Sturmian bounds for He₅H₃¹²⁺ as a piece of the triangular lattice

Nuclei 1–8, of charges 1, 2, 2, 2, 2, 2, 1, 1, are fixed in the xy plane at (0,2), (2,0), (2,2), (2,4), (3,1), (3,3), (4,2) and (6,2), with x in units of 0.3 and y in units of 0.3√3. An electron in ℝ³, at distances r₁, …, r₈ from them, has H = −½Δ − 1/r₁ − 2/r₂ − … − 2/r₆ − 1/r₇ − 1/r₈ in atomic units. We enclose its ground energy E.

Bounds are rounded outwards (lower ones down, upper ones up), and the ratios Mv/v up for E's lower bound and down for its upper one. Gaps and percentages of −E come from the printed bounds.

The point group C₂v makes the sites within {2,4} and {5,6} equivalent. The table gives the distances Rᵢⱼ, the potential of the other charges Zⱼ, and ⟨H⟩ (rounded up) in each nucleus's own 1s orbital. Distances, overlaps and matrices are shown rounded, but used unrounded.
site | to 1 | to 2 | to 3 | to 4 | to 5 | to 6 | to 7 | to 8 | Σ Zⱼ/Rᵢⱼ | 1s energy
1 | 0 | 1.2 | 0.6 | 1.2 | 1.04 | 1.04 | 1.2 | 1.8 | 11.9 | −8.94
2 | 1.2 | 0 | 1.04 | 2.08 | 0.6 | 1.59 | 1.2 | 1.59 | 9.78 | −10.9
3 | 0.6 | 1.04 | 0 | 1.04 | 0.6 | 0.6 | 0.6 | 1.2 | 14.7 | −14.4
5 | 1.04 | 0.6 | 0.6 | 1.59 | 0 | 1.04 | 0.6 | 1.04 | 13.4 | −13.5
7 | 1.2 | 1.2 | 0.6 | 1.2 | 0.6 | 0.6 | 0 | 0.6 | 15.8 | −9.87
8 | 1.8 | 1.59 | 1.2 | 1.59 | 1.04 | 1.04 | 0.6 | 0 | 10.3 | −8.32
Site 3 gives E ≤ −14.4, and merging all 13 units of charge gives E ≥ −84.5.

In the inner product of −½Δ + k²/2, k/rᵢ = Σₙ Pᵢₙ/n, where Pᵢₙ projects on the n² Sturmians of shell n about site i (hydrogen orbitals, all with exponent k). So H ≥ −k²/2 exactly when K = Σ ZᵢPᵢₙ/n is at most k (Birman–Schwinger). Past shell N, replacing 1/n by 1/(N+1) raises K and gives a lower bound on E, while replacing it by 0 gives an upper bound. As Σₙ Pᵢₙ = 1, either leaves a finite matrix.

For N = 1, K ≤ 6.5 + ½Σ ZᵢPᵢ₁, and that sum's nonzero eigenvalues are those of Mᵢⱼ = S(Rᵢⱼ)Zⱼ, with the overlap S(R) = (1+kR)e^(−kR). For a positive v, the top one lies between the least and greatest (Mv)ᵢ/vᵢ (Collatz–Wielandt). At k = 7.7, S(0.6) = 0.055, S(1.04) = 0.0030, S(1.2) = 0.00099 and the rest are under 0.0005. Here are M, with its columns summed over equivalent sites, and a v:
M | 1 | 2,4 | 3 | 5,6 | 7 | 8 | v | Mv/v
1 | 1 | 0.004 | 0.111 | 0.012 | 0.001 | <0.001 | 1 | 1.128
2 | 0.001 | 2.000 | 0.006 | 0.111 | 0.001 | <0.001 | 1 | 2.119
3 | 0.055 | 0.012 | 2 | 0.221 | 0.055 | 0.001 | 1 | 2.346
5 | 0.003 | 0.111 | 0.111 | 2.006 | 0.055 | 0.003 | 1 | 2.290
7 | 0.001 | 0.004 | 0.111 | 0.221 | 1 | 0.055 | 1 | 1.393
8 | <0.001 | <0.001 | 0.002 | 0.012 | 0.055 | 1 | 1 | 1.070
So K ≤ 6.5 + 2.346/2 ≤ 7.7, and E ≥ −29.645.
For the upper bound, K ≥ Σ ZᵢPᵢ₁. At k = 3.7, S(0.6) = 0.350, S(1.04) = 0.104, S(1.2) = 0.064, S(1.59) = 0.019, S(1.8) = 0.0098 and S(2.08) = 0.0040. Here are M, with its columns summed over equivalent sites, and a v:
M | 1 | 2,4 | 3 | 5,6 | 7 | 8 | v | Mv/v
1 | 1 | 0.257 | 0.699 | 0.414 | 0.064 | 0.010 | 2 | 4.652
2 | 0.064 | 2.008 | 0.207 | 0.738 | 0.064 | 0.019 | 3 | 3.787
3 | 0.350 | 0.414 | 2 | 1.399 | 0.350 | 0.064 | 6 | 3.733
5 | 0.104 | 0.738 | 0.699 | 2.207 | 0.350 | 0.104 | 5 | 3.831
7 | 0.064 | 0.257 | 0.699 | 1.399 | 1 | 0.350 | 4 | 4.109
8 | 0.010 | 0.077 | 0.128 | 0.414 | 0.350 | 1 | 1 | 5.492
So K reaches 3.733 ≥ 3.7, and E ≤ −6.845.

More shells, with k tuned, give these bounds in interval arithmetic. Only functions invariant under C₂v are needed, as the ground state is positive.
N | functions | tail 13/(N+1) | lower | upper | gap/(−E) | time
1 | 6 | 13/2 | −29.0 | −7.1 | 134% | 80 ms
2 | 20 | 13/3 | −19.3 | −10.8 | 52% | 60 ms
3 | 48 | 13/4 | −17.2 | −13.6 | 22% | 50 ms
4 | 92 | 13/5 | −16.7 | −15.2 | 9.1% | 60 ms
6 | 248 | 13/7 | −16.47 | −16.26 | 1.3% | 0.2 s
8 | 520 | 13/9 | −16.431 | −16.364 | 0.41% | 0.6 s
12 | 1540 | 1 | −16.416 | −16.396 | 0.12% | 4.5 s
13 | 1918 | 13/14 | −16.415 | −16.398 | 0.10% | 4.8 s
From N = 8 to 13 the gap falls like N^−2.8. The upper bound passes site 3's −14.4 by N = 4. An uncertified Ritz calculation in 425 Gaussians gives −16.409.

A cut only misprices the weight beyond it. Here, uncertified, are the N = 13 trial state's weights ⟨Pᵢₙ⟩ in percent, the Gaussians' ⟨1/rᵢ⟩ = −∂E/∂Zᵢ, and the same derivative of the N = 2 lower bound.
site | n=1 | 2 | 3 | 4 | 5 | 6 | n>6 | ⟨1/rᵢ⟩ | at N=2
1 | 3.4 | 18.3 | 38.2 | 29.3 | 7.2 | 1.5 | 2.1 | 1.24 | 1.74
2 | 2.1 | 9.1 | 22.9 | 30.0 | 20.9 | 8.5 | 6.5 | 1.01 | 1.81
3 | 45.2 | 38.6 | 13.2 | 1.9 | 0.4 | 0.2 | 0.5 | 2.51 | 3.24
5 | 22.0 | 32.6 | 28.7 | 11.9 | 2.6 | 0.9 | 1.3 | 1.86 | 2.62
7 | 20.1 | 42.9 | 29.6 | 5.2 | 0.8 | 0.4 | 1.0 | 1.91 | 2.22
8 | 0.8 | 6.5 | 23.4 | 36.6 | 22.6 | 5.3 | 4.8 | 0.969 | 1.63
So ⟨−½Δ⟩ ≈ −16.41 + 1.24 + 4×1.01 + 2×2.51 + 4×1.86 + 1.91 + 0.969 ≈ 4.2. Cutting only some sites from 8 shells to 2 drops the lower bound from −16.44 to −17.76 for {2,4} (8.0% of −E), −16.74 for {5,6} (1.8%), −16.74 for {8} (1.8%), −16.60 for {1} (0.98%), −16.47 for {3} (0.18%) and −16.47 for {7} (0.18%).

Changing the charge of {8}, at N = 8:
charge | E
0.25 | [−15.714, −15.651]
0.5 | [−15.951, −15.886]
0.75 | [−16.190, −16.124]
1 | [−16.431, −16.364]
1.25 | [−16.676, −16.607]
1.5 | [−16.923, −16.853]
E is concave in it, with slope −⟨1/r₈⟩. So the chords from 1 to 0.25 and 1.5 prove 0.86 ≤ ⟨1/r₈⟩ ≤ 1.12.